A lower bound from overlapping impurity models for a 10-site piece of the triangular lattice in the attractive Hubbard model

The sites, with one orbital each, lie on a triangular grid:

 1   2   3
   4       5   6
 7   8       9  10

The 13 nearest-neighbour bonds are 1–2–3, 5–6, 7–8, 9–10, 1–4, 2–4, 3–5, 4–7, 4–8, 5–9, 6–9 and 6–10. The Hamiltonian is H = −t Σ hᵢⱼ + U Σ nᵢ↑nᵢ↓, where hᵢⱼ = Σσ (c†ᵢσ cⱼσ + h.c.) hops along a bond. Here t = 1 and U = −2, so energies are in units of t.

We bound E₀, the lowest energy of this finite lattice model with nine electrons, by writing H as small impurity models plus free electrons.

Bounds are rounded outwards (lower ones down, upper ones up, after a tiny safety margin that can shift even round values). Gaps and their percentages come from the printed numbers.

The one-electron levels are −2.721, −2.562, −1.301, −0.584, 0.394, 1 (twice), 1.254, 1.562 and 1.959, so nine free electrons leave an open shell, with one in the orbital at 0.394. The best determinant found gives −18.113 and a Lanczos vector of spin 1/2 over 52,920 determinants gives E₀ ≤ −18.607. The difference, 0.494, serves as the correlation energy.

Let P be the spin-summed density matrix of free electrons at a temperature τ. For τ = 0.7, the best of seven tried for single sites, the chemical potential is −0.04 and the occupations, each rounded from its full value, are 1.96, 1.95, 1.72, 1.37, 0.70, 0.37 (×2), 0.27, 0.18 and 0.11. In P, site i is tied to just one other orbital, its bath fᵢ ∝ Σ Pᵢⱼcⱼ over j ≠ i. Since −2n↑n↓ = −(n − 1)² − (n − 1), we take from H, for each site, the two-orbital piece −(nᵢ − 1)² − vΣσ(c†ᵢσfᵢσ + h.c.) + a(nᵢ − 1) + b(Σσ f†ᵢσfᵢσ − 1), with fᵢ normalized. What remains has no interaction, and the lowest energies of all the parts add up to a lower bound, although the fᵢ overlap. A piece's lowest energy is taken over all electron numbers. Below, fᵢ is row i of 100P, rounded and without its smallest entries, for the first of the equivalent sites; v, a and b are tuned; and the slack is the piece's mean in the symmetry-averaged trial state less its bound.

sites | fᵢ ∝ | v | a | b | energy ≥ | slack
1 | 48c₂ + 43c₄ − 7c₇ − 7c₈ − 5c₅ − 3c₃ | 0.48 | −0.28 | −0.3 | −1.5830 | 0.123
2 | 48c₁ + 46c₃ + 39c₄ − 7c₇ − 7c₈ − 4c₆ − 4c₉ | 0.56 | −0.23 | −0.3 | −1.7313 | 0.096
3 | 47c₅ + 46c₂ − 10c₁₀ − 4c₇ − 4c₈ − 3c₁ − 3c₄ − 3c₆ − 3c₉ | 0.45 | −0.3 | −0.24 | −1.5401 | 0.146
4 | 43c₁ + 43c₇ + 43c₈ + 39c₂ − 4c₅ − 3c₃ | 0.81 | −0.27 | −0.53 | −2.2312 | 0.059
5 | 47c₃ + 39c₆ + 39c₉ − 6c₁₀ − 5c₁ − 4c₄ | 0.49 | −0.3 | −0.31 | −1.6101 | 0.172
6, 9 | 46c₉ + 44c₁₀ + 39c₅ − 4c₂ − 3c₃ | 0.66 | −0.07 | −0.34 | −1.9633 | 0.056
7, 8 | 53c₈ + 43c₄ − 7c₁ − 7c₂ − 4c₃ | 0.54 | −0.11 | −0.18 | −1.6952 | 0.046
10 | 44c₆ + 44c₉ − 10c₃ − 6c₅ | 0.4 | −0.22 | −0.22 | −1.4434 | 0.194

The 10 pieces add up to at least −17.4561. H's one-body matrix less theirs has eigenvalues e = −0.253, 0.097, 0.385, 0.387 (twice), 0.391, 0.396, 0.800, 0.915 and 1.395, and the remainder is Σ e(n − 1) over those orbitals, plus (U/2)(9 − 10) = 1. With 9 electrons Σ e(n − 1) is at least −3.282, so E₀ ≥ 1 − 3.282 − 17.4561 = −19.7381. The 10 pieces' slacks add up to 0.994, which is 88% of the 1.1311 between this and the upper bound.

With P unrounded, τ sets how far the baths reach. A piece can also be a bond with its baths (orthogonalized to it and each other), any one-body terms and tuned shares of U. Each bound is found and verified in about 0.2 s for sites and 0.8 s for bonds, and gaps are shares of the correlation energy.

τ | neighbours' share of Σ Pᵢⱼ², i ≠ j | E₀ ≥ from 10 sites | gap | E₀ ≥ from 13 bonds | gap
0.1 | 91% | −19.802 | 242% | −19.295 | 139%
0.2 | 91% | −19.794 | 240% | −19.296 | 139%
0.3 | 93% | −19.780 | 237% | −19.277 | 136%
0.5 | 96% | −19.716 | 224% | −19.249 | 130%
0.7 | 98% | −19.692 | 220% | −19.255 | 131%
1 | 99% | −19.729 | 227% | −19.269 | 134%
2 | >99.9% | −19.834 | 248% | −19.306 | 141%

At τ = 0.5, the 15 connected triples with their baths (up to six orbitals, 27 s) give E₀ ≥ −18.991, a gap of 78%. Without baths, the bounds and gaps are −22.942 (878%) for sites, −21.539 (594%) for bonds, −20.248 (332%) for triples and −19.436 (168%) for connected sets of four. At best, −18.991 ≤ E₀ ≤ −18.607. At other U, the best of those temperatures give:

U | best determinant | E₀ ≤ | τ | E₀ ≥ from sites | gap | τ | E₀ ≥ from bonds | gap
−0.5 | −14.9719 | −15.0037 | 0.3 | −15.2855 | 886% | 0.1 | −15.1405 | 430%
−1 | −16.009 | −16.136 | 0.5 | −16.679 | 428% | 0.1 | −16.442 | 241%
−4 | −22.726 | −24.310 | 1 | −26.454 | 135% | 1 | −25.596 | 81%
−8 | −36.188 | −37.864 | 2 | −41.686 | 228% | 2 | −40.542 | 160%